A gap by homotopy, when a simple bound is too crude: 4 electrons in 6 orbitals of BAs at 1.51 Å

BAs, with its nuclei 1.51 Å apart along z. We keep 4 electrons in 6 localized ROHF/def2-SVP orbitals of the triplet, and freeze the other 34. Filled in the mean field: 1 = σ(B–As). Half filled: 2 = πy(B–As), 3 = sp(B). Empty: 4 = σ*(B–As), 5 = πy*(B–As), 6 = πx*(B–As).
H = Σ h_pq E_pq + ½ Σ (pq|rs) (E_pq E_rs − δ_qr E_ps), where E_pq = a†_p↑ a_q↑ + a†_p↓ a_q↓. It is defined by these rounded integrals, in millihartree, with h_pq = h_qp and (pq|rs) = (qp|rs) = (rs|pq). Any others are small, and are set to zero.
h11 = −2192, h22 = −1508, h33 = −1451, h44 = −915, h55 = −1247, h66 = −1284, h13 = 67, h14 = −135, h25 = −153, h34 = −8
(11|11) = 595, (11|22) = 429, (11|33) = 376, (11|44) = 468, (11|55) = 400, (11|66) = 404, (22|22) = 383, (22|33) = 316, (22|44) = 372, (22|55) = 362, (22|66) = 336, (33|33) = 518, (33|44) = 342, (33|55) = 366, (33|66) = 375, (44|44) = 418, (44|55) = 367, (44|66) = 369, (55|55) = 381, (55|66) = 352, (66|66) = 389
(12|12) = 71, (13|13) = 31, (14|14) = 72, (15|15) = 24, (16|16) = 25, (23|23) = 15, (24|24) = 23, (25|25) = 89, (26|26) = 10, (34|34) = 21, (35|35) = 37, (36|36) = 38, (45|45) = 30, (46|46) = 30, (56|56) = 16
(11|13) = −66, (11|14) = 51, (11|25) = 45, (11|34) = 5, (22|13) = −28, (22|14) = 15, (22|25) = 11, (22|34) = 12, (33|13) = 28, (33|14) = 64, (33|25) = 101, (33|34) = −45, (44|13) = −40, (44|14) = 34, (44|25) = 23, (44|34) = 6, (55|13) = −7, (55|14) = 37, (55|25) = 40, (66|13) = −5, (66|14) = 43, (66|25) = 42, (66|34) = −2
(12|15) = 17, (12|23) = 6, (12|24) = −2, (12|35) = 24, (12|45) = 40, (13|14) = 7, (13|25) = 20, (13|34) = −8, (14|25) = 61, (14|34) = −19, (15|23) = 11, (15|24) = 20, (15|35) = 18, (15|45) = 13, (16|36) = 19, (16|46) = 15, (23|24) = 7, (23|35) = 21, (23|45) = 4, (24|35) = 6, (24|45) = 2, (25|34) = −20, (26|56) = 3, (35|45) = 15, (36|46) = 15

The aim is a proved window on the lowest triplet level of one symmetry, starting from an operator below H whose levels can be written down. The exact low levels and their states were computed first, by diagonalization. No proof relies on them, but they were used to pose the problem, and help to choose the symmetry, where to start, which bounds to try or keep and when to stop. A ket such as |uudu00⟩ is the normalized, spin-adapted configuration with those occupations n1, n2, …, where u and d are single electrons that raise and lower the running spin by ½ (Condon–Shortley phases, creators in orbital order). Numbers are shown rounded, so 0.00 need not be exactly zero, and bounds are rounded outwards. Any number whose inputs aren't all shown comes from unrounded values, and a list of the lowest or largest may stop within a tie.

Setting up
Every term of H conserves the parity of n6 and of n2 + n5. E₁ ≤ E₂ ≤ … are the levels of H on the 30 triplet configurations of 4 electrons with n6 even and n2 + n5 odd.
Measure energies from ⟨2uu000|H|2uu000⟩ = 2h11 + h22 + h33 + (11|11) + 2(11|22) + 2(11|33) + (22|33) − (12|12) − (13|13) − (23|23) = −2·2192 − 1508 − 1451 + 595 + 2·429 + 2·376 + 316 − 71 − 31 − 15 = −4939. The mean field of |2uu000⟩, F_pq = h_pq + Σ_r n_r [(pq|rr) − ½(pr|rq)], has F11 = −843, F22 = −221, F33 = −162.5, F44 = 641, F55 = 194, F66 = 186, F13 = −16, F25 = 16 and F34 = −19.
The lowest diagonal energies:
  |2uu000⟩ at 0
  ⟨20u0u0|H|20u0u0⟩ = F55 − F22 + ½(22|22) − (22|55) + ½(23|23) + ½(25|25) − ½(35|35) = 194 + 221 + ½·383 − 362 + ½·15 + ½·89 − ½·37 = 278 (πy → πy*)
  ⟨uu2000|H|uu2000⟩ = F33 − F11 + ½(33|33) − (11|33) − ½(12|12) + ½(13|13) + ½(23|23) = −162.5 + 843 + ½·518 − 376 − ½·71 + ½·31 + ½·15 = 551 (σ → sp(B))
  |u200u0⟩ at 665
  ⟨2u0u00|H|2u0u00⟩ = F44 − F33 + ½(33|33) − (33|44) + ½(23|23) − ½(24|24) + ½(34|34) = 641 + 162.5 + ½·518 − 342 + ½·15 − ½·23 + ½·21 = 727 (sp(B) → σ*)

A trial state for E₁
Let ψ be the normalized lowest state in a trial space of selected configurations, with the mean μ (an upper bound), the residual r = (H − μ)ψ and the variance σ² = |r|². Select |2uu000⟩. Then μ = 0.0 and σ² = 15300. Adding a configuration f, with residual r and Δ = H_ff − μ, should lower μ by the second-order gain √(Δ²/4 + r²) − Δ/2 ≈ r²/Δ. Each addition cancels its share of σ², but brings new residuals.
Candidates to add:
  |200uu0⟩: r = 26, Δ = 965, gain 0.70, share 4%
  |u200u0⟩: r = −24, Δ = 665, gain 0.87, share 4%
  |u020u0⟩: r = 20, Δ = 908, gain 0.44, share 3%
  |u0udu0⟩ (σ πy → σ* πy*): r = 66.5, Δ = 1408, gain 3.1, share 29%
  |u0duu0⟩: r = 29, Δ = 1377, gain 0.61, share 5%
  |0uu200⟩ (σ² → σ*²): r = 72, Δ = 2253, gain 2.3, share 34%
  |0uu002⟩: r = 25, Δ = 1476, gain 0.42, share 4%
Add all but |u0duu0⟩ and |0uu002⟩, the best five of these for μ. Then μ = −7.4 and σ² = 4000. Choosing by gain gives μ = −7.4, σ² = 3810. Choosing by share gives μ = −6.9, σ² = 3670. If the first level is E and the second is at least β > μ, then ⟨(H − E)(H − β)⟩ ≥ 0 gives Temple's bound E ≥ μ − σ²/(β − μ), whose last term is the loss.

Dropping every square
For any occupations ν, put ρ_pp = n_p − ν_p and, for p < q, ρ_pq = E_pq + E_qp. With a and b running over these pairs, H = c + Σ u_a ρ_a + W, where W = ½ Σ (a|b) ρ_a ρ_b and u_pq = h_pq + Σ_r [ν_r (pq|rr) − ½(pr|rq)]. Any part of W with a positive definite matrix is a sum of squares and can be dropped, as in Onsager's argument.
Take ν from |2uu000⟩, so that u_pq = F_pq + ½ Σ_r (ν_r − 1)(pr|rq):
  u11 = −843 + ½(595 − 72 − 24 − 25) = −606
  u22 = −221 + ½(71 − 23 − 89 − 10) = −246.5
  u33 = −162.5 + ½(31 − 21 − 37 − 38) = −195
  u44 = 641 + ½(72 − 418 − 30 − 30) = 438
  u55 = 194 + ½(24 − 30 − 381 − 16) = −7.5
  u66 = 186 + ½(25 − 30 − 16 − 389) = −19
  u13 = −16 + ½(−66 + 19 − 18 − 19) = −58
  u14 = −5.5, u25 = 2, u34 = −33.5
There W has the mean ½ Σ (pq|pq)⟨ρ_pq²⟩ = ½·71 + ½·31 + 72 + 24 + 25 + ½·23 + ½·89 + ½·10 + ½·21 + ½·37 + ½·38 = 281, so c = −281. The rounded matrix (a|b) is positive definite, by an exact check, once 0.5 is added to each (pq|pq) with p < q. As ρ_pq² ≤ 4, this shows that W ≥ −½·0.5·4·15 = −15. That leaves the one-electron operator 1357.5 + Σ u_pq E_pq. Rotating the orbitals within each symmetry to diagonalize u turns its diagonal into −614.1, −246.5, −188.6, 439.8, −7.5 and −19.0. The lowest fillings in this sector:
  211000, one triplet: 1357.5 − 2·614.12 − 246.5 − 188.65 = −305.9
  201010, one triplet: −305.9 + 246.5 − 7.5 = −66.9
  112000, one triplet: −305.9 + 614.1 − 188.6 = 119.6
  120010, one triplet: −305.9 + 614.12 − 246.5 + 188.65 − 7.5 = 242.9
  210100, one triplet: −305.9 + 188.6 + 439.8 = 322.5
So E₁ ≥ −306, E₂ ≥ −67, E₃ ≥ 119 and E₄ ≥ 242. With β = −67, which isn't above μ, there's no bound yet.

Putting the squares back gradually
Call that one-electron operator B. As V = H − B ≥ 0, every level of H(s) = B + sV rises with s. So start from a level of B that is high enough, and raise s, so that the level below rises towards it. A lower bound on that level there holds for all larger s, which leaves one level fewer to follow (Goerisch's and Plum's homotopy).
The eigenvalues θ₁ ≤ θ₂ ≤ … of H in a trial space of selected configurations (Ritz values) bound the levels from above. Their unit vectors φ_k, with the largest coefficient positive, have residuals r_k = (H − θ_k)φ_k outside that space. Lehmann's bound is Temple's for m states at once. If level m + 1 is at least β > θ_m, then levels 1 to m are at least the eigenvalues, in order, of the matrix L_kl = θ_k δ_kl − r_k·r_l/√((β − θ_k)(β − θ_l)). For every s, select the 29 configurations with at most three electrons moved from |2uu000⟩. Each bound is L's top eigenvalue. At each stage, scan all the remaining s up to 1, in steps of 0.02, and take the one with the highest bound plus 15s, which favours long steps. The rows show that s, up to two others near it and the one nearest the estimate. The homotopy was run from each of B's levels 3 to 8, in each of two trial spaces. The run below was picked, among those of at most four stages that raise s at least twice, for a wide gap at a low cost. A run with more stages reached β = 257 (computed).
At s = 0, θ₃ = 119.6 belongs to 0.99|uu2000⟩ − 0.14|2uu000⟩ + …, in which ⟨V⟩ = 414. So it should reach β = 242 near s = 122.4/414 = 0.30. From the scan:
  s = 0.22: θ₃ = 210.2, L33 = 210.2 − 0.0959/31.8 = 210.2, level 3 ≥ 210
  s = 0.28: θ₃ = 234.8, L33 = 234.76 − 0.251/7.24 = 234.7, level 3 ≥ 234
  s = 0.3: θ₃ = 242.9, too far
Take s = 0.28, so E₃ ≥ 234.
At s = 0.28, θ₂ = 31 belongs to 0.99|20u0u0⟩ − 0.08|u020u0⟩ + …, in which ⟨V⟩ = 337. So it should reach β = 234 near s = 0.28 + 203/337 = 0.88. From the scan:
  s = 0.88: θ₂ = 221.3, L22 = 221.3 − 1.60/12.7 = 221.2, level 2 ≥ 221
  s = 0.9: θ₂ = 227.3, L22 = 227.31 − 1.64/6.69 = 227.1, level 2 ≥ 227
  s = 0.92: θ₂ = 233.3, L22 = 233.3 − 1.68/0.700 = 230.9, level 2 ≥ 230
  s = 0.94: θ₂ = 239.3, too far
Take s = 0.92, so E₂ ≥ 230.

Closing the window on E₁
With β = 230, E₁ ≥ −7.4 − 4000/237 = −24.3. From here, aim for a window of at most 1 on E₁.

Improving the trial state for E₁
The largest |r| are 26 on |0uu020⟩, 26 on |u0duu0⟩ and 24 on |0uu002⟩. Totals above each cut:
  above 20: five configurations, gain 2.2, share 72%
  above 10: eight configurations, gain 3.0, share 95%
  above 5: 11 configurations, gain 3.1, share 98%
  above 2: 15 configurations, gain 3.1, share 99.8%
This step's goal is to bring the window on E₁ below 0.92. Of the cuts on |r| that were tried (20, 10 and 5), take the highest that meets the goal. Add all above 10, which takes the trial space from six to 14 configurations. Then μ = −10.44 and σ² = 195. So E₁ ≥ −10.44 − 195/240 = −11.26.

Result
So E₁ lies in [−11.26, −10.44], a window of 0.82. Diagonalization gives E₁ = −10.618 and E₂ = 257 (computed).

A second case: 6 electrons in 6 orbitals of BAs at 1.51 Å

BAs, with its nuclei 1.51 Å apart along z. We keep 6 electrons in 6 localized ROHF/def2-SVP orbitals of the triplet, and freeze the other 32. Filled in the mean field: 1 = σ(B–As), 2 = πx(B–As). Half filled: 3 = πy(B–As), 4 = sp(B). Empty: 5 = πx*(B–As), 6 = σ*(B–As).
Now H has these integrals:
h11 = −2967, h22 = −2155, h33 = −2178, h44 = −2051, h55 = −1913, h66 = −1627, h14 = 130, h16 = −160, h25 = −179, h46 = −28
(11|11) = 595, (11|22) = 422, (11|33) = 429, (11|44) = 376, (11|55) = 404, (11|66) = 468, (22|22) = 377, (22|33) = 344, (22|44) = 306, (22|55) = 358, (22|66) = 367, (33|33) = 383, (33|44) = 316, (33|55) = 336, (33|66) = 372, (44|44) = 518, (44|55) = 375, (44|66) = 342, (55|55) = 389, (55|66) = 369, (66|66) = 418
(12|12) = 69, (13|13) = 71, (14|14) = 31, (15|15) = 25, (16|16) = 72, (23|23) = 18, (24|24) = 12, (25|25) = 86, (26|26) = 23, (34|34) = 15, (35|35) = 10, (36|36) = 23, (45|45) = 38, (46|46) = 21, (56|56) = 30
(11|14) = −66, (11|16) = 51, (11|25) = 46, (11|46) = 5, (22|14) = −30, (22|16) = 10, (22|25) = 5, (22|46) = 13, (33|14) = −28, (33|16) = 15, (33|25) = 13, (33|46) = 12, (44|14) = 28, (44|16) = 64, (44|25) = 99, (44|46) = −45, (55|14) = −5, (55|16) = 43, (55|25) = 48, (55|46) = −2, (66|14) = −40, (66|16) = 34, (66|25) = 23, (66|46) = 6
(12|15) = 19, (12|24) = 4, (12|26) = −4, (12|45) = 23, (12|56) = 40, (13|34) = 6, (13|36) = −2, (14|16) = 7, (14|25) = 19, (14|46) = −8, (15|24) = 11, (15|26) = 19, (15|45) = 19, (15|56) = 15, (16|25) = 60, (16|46) = −19, (24|26) = 7, (24|45) = 19, (24|56) = 4, (25|46) = −20, (26|45) = 6, (26|56) = 1, (34|36) = 7, (45|56) = 15

The aim is a proved window on the lowest triplet level of one symmetry, starting from an operator below H whose levels can be written down. Again the exact levels and states were used to pose the problem, and help to choose the symmetry, where to start, which bounds to try or keep and when to stop.

Setting up
Every term of H conserves the parity of n3 and of n2 + n5. E₁ ≤ E₂ ≤ … are the levels of H on the 51 triplet configurations of 6 electrons with n3 odd and n2 + n5 even.
Measure energies from ⟨22uu00|H|22uu00⟩ = −8872. The mean field of |22uu00⟩ has F11 = −843, F22 = −368, F33 = −221, F44 = −162.5, F55 = 187, F66 = 640, F14 = −17 and F46 = −20, with the rest at most 1.5 in size.
The lowest diagonal energies:
  |22uu00⟩ at 0
  ⟨2uudu0|H|2uudu0⟩ = F55 − F22 − (22|55) − ½(23|23) + (24|24) + (1/6)(25|25) + 1.5(34|34) − ⅓(35|35) + (1/6)(45|45) = 187 + 368 − 358 − ½·18 + 12 + (1/6)·86 + 1.5·15 − ⅓·10 + (1/6)·38 = 239.8 (πx → πx*)
  ⟨2uduu0|H|2uduu0⟩ = F55 − F22 − (22|55) + 1.5(23|23) + ½(25|25) + ½(34|34) − ½(45|45) = 187 + 368 − 358 + 1.5·18 + ½·86 + ½·15 − ½·38 = 255.5
  |2uuud0⟩ at 337, |u2u200⟩ at 551

A trial state for E₁
Select |22uu00⟩. Then μ = 0.0 and σ² = 28200.
Candidates to add:
  |2uudu0⟩: r = −19, Δ = 240, gain 1.5, share 1%
  |2uu0du⟩: r = 27, Δ = 997, gain 0.73, share 3%
  |20uu20⟩ (πx² → πx*²): r = 86, Δ = 616, gain 12, share 26%
  |uuuudd⟩ (σ πx → πx* σ*): r = 53, Δ = 1393.5, gain 2.0, share 10%
  |uududu⟩: r = 27.3, Δ = 1424, gain 0.52, share 3%
  |uduuud⟩: r = −64.5, Δ = 1427, gain 2.9, share 15%
  |uduudu⟩: r = 45.6, Δ = 1427, gain 1.5, share 7%
  |02uu02⟩ (σ² → σ*²): r = 72, Δ = 2251, gain 2.3, share 18%
Add all but |2uu0du⟩ and |uududu⟩, the best six of these for μ. Then μ = −21.7 and σ² = 4860. Choosing by share gives μ = −19.7, σ² = 5130.

Dropping every square
Take ν from |22uu00⟩, so that u_pq = F_pq + ½ Σ_r (ν_r − 1)(pr|rq):
  u11 = −843 + ½(595 + 69 − 25 − 72) = −559.5
  u22 = −368 + ½(69 + 377 − 86 − 23) = −199.5
  u33 = −221 + ½(71 + 18 − 10 − 23) = −193
  u44 = −162.5 + ½(31 + 12 − 38 − 21) = −170.5
  u55 = 187 + ½(25 + 86 − 389 − 30) = 33
  u66 = 640 + ½(72 + 23 − 30 − 418) = 463.5
  u14 = −17 + ½(−66 + 4 − 19 + 19) = −48
  u16 = −2, u25 = −11, u46 = −23.5
There W has the mean ½ Σ (pq|pq)⟨ρ_pq²⟩ = ½·71 + ½·31 + 25 + 72 + ½·18 + ½·12 + 86 + 23 + ½·10 + ½·23 + ½·38 + ½·21 = 318, so c = −318. The matrix (a|b) is positive definite, by an exact check, so W ≥ 0. That leaves the one-electron operator 1563.5 + Σ u_pq E_pq. Rotating the orbitals within each symmetry to diagonalize u turns its diagonal into −565.4, −200.0, −193.0, −165.5, 33.5 and 464.4. The lowest fillings in this sector:
  221100, one triplet: 1563.5 − 2·565.4 − 2·200.0 − 193.0 − 165.5 = −325.8
  211110, three triplets: −325.77 + 200.02 + 33.52 = −92.2
  121200, one triplet: −325.8 + 565.4 − 165.5 = 74.1
  201120, one triplet: −325.8 + 2·200.02 + 2·33.52 = 141.3
  221001, one triplet: −325.8 + 165.5 + 464.4 = 304.1
So E₁ ≥ −326, E₂ ≥ −93, E₅ ≥ 74 and E₆ ≥ 141. With β = −93, which isn't above μ, there's no bound yet.

Putting the squares back gradually
For every s, select the 48 configurations with at most three electrons moved from |22uu00⟩. The homotopy was run from each of B's levels 3 to 8, in each of two trial spaces. The run below was picked, among those of at most four stages that raise s at least twice, for a wide gap at a low cost. A run with more stages reached β = 207 (computed).
At s = 0, θ₅ = 74 belongs to 0.99|u2u200⟩ − 0.12|22uu00⟩ + …, in which ⟨V⟩ = 475. So it should reach β = 141 near s = 67/475 = 0.14. From the scan:
  s = 0.02: θ₅ = 83.6, L55 = 83.6 − 0.00964/57.4 = 83.6, level 5 ≥ 83
  s = 0.08: θ₅ = 111.7, L55 = 111.7 − 0.0398/29.3 = 111.7, level 5 ≥ 111
  s = 0.14: θ₅ = 139.5, L55 = 139.55 − 0.0858/1.45 = 139.5, level 5 ≥ 139
Take s = 0.14, so E₅ ≥ 139.
At s = 0.14, θ₄ = −26 belongs to 0.85|2uuud0⟩ + 0.49|2uduu0⟩ + …, in which ⟨V⟩ = 464. So it should reach β = 139 near s = 0.14 + 165/464 = 0.50. From the scan:
  s = 0.48: θ₄ = 125.4, L44 = 125.44 − 18.8/13.56 = 124.05, level 4 ≥ 124
  s = 0.5: θ₄ = 134.0, L44 = 133.99 − 22.4/5.01 = 129.5, level 4 ≥ 129
  s = 0.52: θ₄ = 142.5, too far
Take s = 0.5, so E₄ ≥ 129.
At s = 0.5, θ₃ = 75 belongs to 0.86|2uudu0⟩ + 0.37|2uduu0⟩ + …, in which ⟨V⟩ = 324. So it should reach β = 129 near s = 0.5 + 54/324 = 0.67. From the scan:
  s = 0.6: θ₃ = 107.2, L33 = 107.2 − 7.18/21.8 = 106.9, level 3 ≥ 106
  s = 0.66: θ₃ = 126.4, L33 = 126.38 − 10.1/2.62 = 122.5, level 3 ≥ 122
  s = 0.68: θ₃ = 132.8, too far
Take s = 0.66, so E₃ ≥ 122.
At s = 0.66, θ₂ = 109 belongs to 0.79|2uduu0⟩ − 0.48|2uudu0⟩ + …, in which ⟨V⟩ = 293. So it should reach β = 122 near s = 0.66 + 13/293 = 0.70. From the scan:
  s = 0.66: θ₂ = 109.4, L22 = 109.4 − 0.226/12.6 = 109.4, level 2 ≥ 109
  s = 0.7: θ₂ = 121.1, L22 = 121.125 − 0.280/0.875 = 120.8, level 2 ≥ 120
  s = 0.74: θ₂ = 132.8, too far
Take s = 0.7, so E₂ ≥ 120.

Closing the window on E₁
With β = 120, E₁ ≥ −21.7 − 4860/142 = −56.0. From here, aim for a window of at most 2 on E₁.

Improving the trial state for E₁
The largest |r| are 25 on |udu2u0⟩, 24 on |2uu0du⟩ and 20 on |20uu02⟩. Totals above each cut:
  above 20: three configurations, gain 1.5, share 33%
  above 10: 13 configurations, gain 3.4, share 86%
  above 5: 22 configurations, gain 4.1, share 97%
  above 3: 28 configurations, gain 4.2, share 99.3%
This step's goal is to bring the window on E₁ below 1.8. Of the cuts on |r| that were tried (20, 10 and 5), take the highest that meets the goal. Add all above 5, and then any whose new residuals are above it, which takes the trial space from seven to 31 configurations. Then μ = −25.99 and σ² = 161. So E₁ ≥ −25.989 − 161/146 = −27.10.

Result
So E₁ lies in [−27.1, −25.98], a window of 1.12. Diagonalization gives E₁ = −26.123 and E₂ = 208 (computed).